The best order of 8 unequal line charges in a linear harmonic trap

8 classical particles move on the x axis: 4 of kind A (charge q = 2, trap energy x² − x), 2 of kind B (charge q = 2, trap energy x² − 0.2x) and 2 of kind C (charge q = 3, trap energy 1.5x² − 0.3x). A pair at distance r adds −qq′ ln r. Find the order in the ground state, and enclose its energy E₀.

Bounds, including the cost of other orders, are rounded outwards (lower ones down, upper ones up), and the closest rival's energy down and its slack up. Percentages come from the printed bounds.

In a fixed order each pair energy is convex in x′ − x, so it lies above its tangent at trial positions, a constant force qq′/r. The particles then decouple. With G the net force on one from the others and the linear term, minimizing kx²/2 − Gx, where k = q, gives E ≥ E_trial − Σ (kx − G)²/(2k) for that whole order. Take BBCCAAAA at −4.31, −2.97, −1.58, −0.04, 1.32, 2.42, 3.58, 4.91. For each later particle, a row gives the distance, the pair energy and the force on that particle.
B₁ | 1.34, −1.1707, 2.985 | 2.73, −6.0258, 2.198 | 4.27, −8.7097, 1.405 | 5.63, −6.9124, 0.71 | 6.73, −7.6263, 0.594 | 7.89, −8.2624, 0.507 | 9.22, −8.8855, 0.434
B₂ | 1.39, −1.9758, 4.317 | 2.93, −6.45, 2.048 | 4.29, −5.8251, 0.932 | 5.39, −6.7382, 0.742 | 6.55, −7.5179, 0.611 | 7.88, −8.2573, 0.508
C₃ | 1.54, −3.886, 5.844 | 2.9, −6.3883, 2.069 | 4, −8.3178, 1.5 | 5.16, −9.8456, 1.163 | 6.49, −11.2216, 0.924
C₄ | 1.36, −1.8449, 4.412 | 2.46, −5.401, 2.439 | 3.62, −7.7188, 1.657 | 4.95, −9.5963, 1.212
A₅ | 1.1, −0.3812, 3.636 | 2.26, −3.2615, 1.77 | 3.59, −5.1126, 1.114
A₆ | 1.16, −0.5937, 3.448 | 2.49, −3.6491, 1.606
A₇ | 1.33, −1.1407, 3.008
particle | G | kx | slack
B₁ | −8.633 | −8.62 | 4.2×10⁻⁵
B₂ | −5.973 | −5.94 | 0.00027
C₃ | −4.685 | −4.74 | 0.00050
C₄ | −0.123 | −0.12 | 1.5×10⁻⁶
A₅ | 2.603 | 2.64 | 0.00034
A₆ | 4.857 | 4.84 | 7.2×10⁻⁵
A₇ | 7.148 | 7.16 | 3.6×10⁻⁵
A₈ | 9.806 | 9.82 | 4.9×10⁻⁵
The rows' pair energies sum to −47.5928 − 36.7643 − 39.6593 − 24.561 − 8.7553 − 4.2428 − 1.1407, and the trap adds 65.3793. The minimum for BBCCAAAA is therefore in [−97.3383, −97.3369].

trial for BBCCAAAA | lower | upper | gap/(Σ_pairs qq′)
equal spacing 1.3 from −4.15, matched to the equilibrium | −99.2 | −96.6 | 1.8%
equilibrium rounded to 0.1 | −97.48 | −97.30 | 0.13%
equilibrium rounded to 0.01 | −97.3383 | −97.3369 | 0.00099%
equilibrium rounded to 0.001 | −97.337282 | −97.337256 | 1.8×10⁻⁵%
Here Σ_pairs qq′ = 141.

The closest rival, BCBCAAAA, taken at −4.29, −2.7, −1.34, −0.03, 1.32, 2.42, 3.58, 4.91, has the unbalanced forces −0.01, −0.017, 0.047, −0.021, −0.007, 0.022, −0.011, −0.014, so it can't go below its energy less its slack, −97.2409 − 0.0010 = −97.2419. Certifying all 420 orders at their equilibria, in interval arithmetic, took 0.7 s. The table has the lowest 14 and the highest two.
rank | order | spacings | E, at least
1 | BBCCAAAA | 1.34, 1.40, 1.54, 1.36, 1.10, 1.16, 1.33 | −97.337261
2 | BCBCAAAA | 1.59, 1.36, 1.31, 1.35, 1.10, 1.16, 1.33 | −97.2411
3 | BCCBAAAA | 1.60, 1.60, 1.30, 1.13, 1.09, 1.15, 1.33 | −97.214
4 | CBBCAAAA | 1.50, 1.13, 1.30, 1.35, 1.10, 1.16, 1.33 | −96.991
5 | CBCBAAAA | 1.51, 1.35, 1.29, 1.13, 1.09, 1.15, 1.33 | −96.976
6 | CCBBAAAA | 1.76, 1.32, 1.07, 1.12, 1.09, 1.15, 1.33 | −96.885
7 | BCCABAAA | 1.60, 1.60, 1.34, 1.02, 1.14, 1.16, 1.33 | −96.357
8 | CBCABAAA | 1.51, 1.36, 1.33, 1.01, 1.13, 1.16, 1.33 | −96.13
9 | BBCACAAA | 1.34, 1.40, 1.36, 1.23, 1.37, 1.17, 1.34 | −96.11
10 | CCBABAAA | 1.76, 1.33, 1.11, 1.01, 1.13, 1.16, 1.33 | −96.04
11 | BCBACAAA | 1.59, 1.36, 1.13, 1.22, 1.37, 1.17, 1.33 | −96.00
12 | CBBACAAA | 1.50, 1.13, 1.12, 1.22, 1.37, 1.17, 1.33 | −95.75
13 | BCCAABAA | 1.60, 1.61, 1.35, 1.05, 1.02, 1.21, 1.34 | −95.50
14 | CBCAABAA | 1.51, 1.36, 1.34, 1.05, 1.02, 1.20, 1.34 | −95.26
419 | AAAABCBC | 1.29, 1.11, 1.03, 0.96, 1.22, 1.31, 1.48 | −79.75
420 | AAAABBCC | 1.29, 1.11, 1.02, 0.95, 1.01, 1.28, 1.72 | −79.64
The first equilibrium's energy is at most −97.337260. So −97.337261 ≤ E₀ ≤ −97.337260, and the ground state is BBCCAAAA. Any other order costs at least 0.096 more, about 0.068% of Σ_pairs qq′.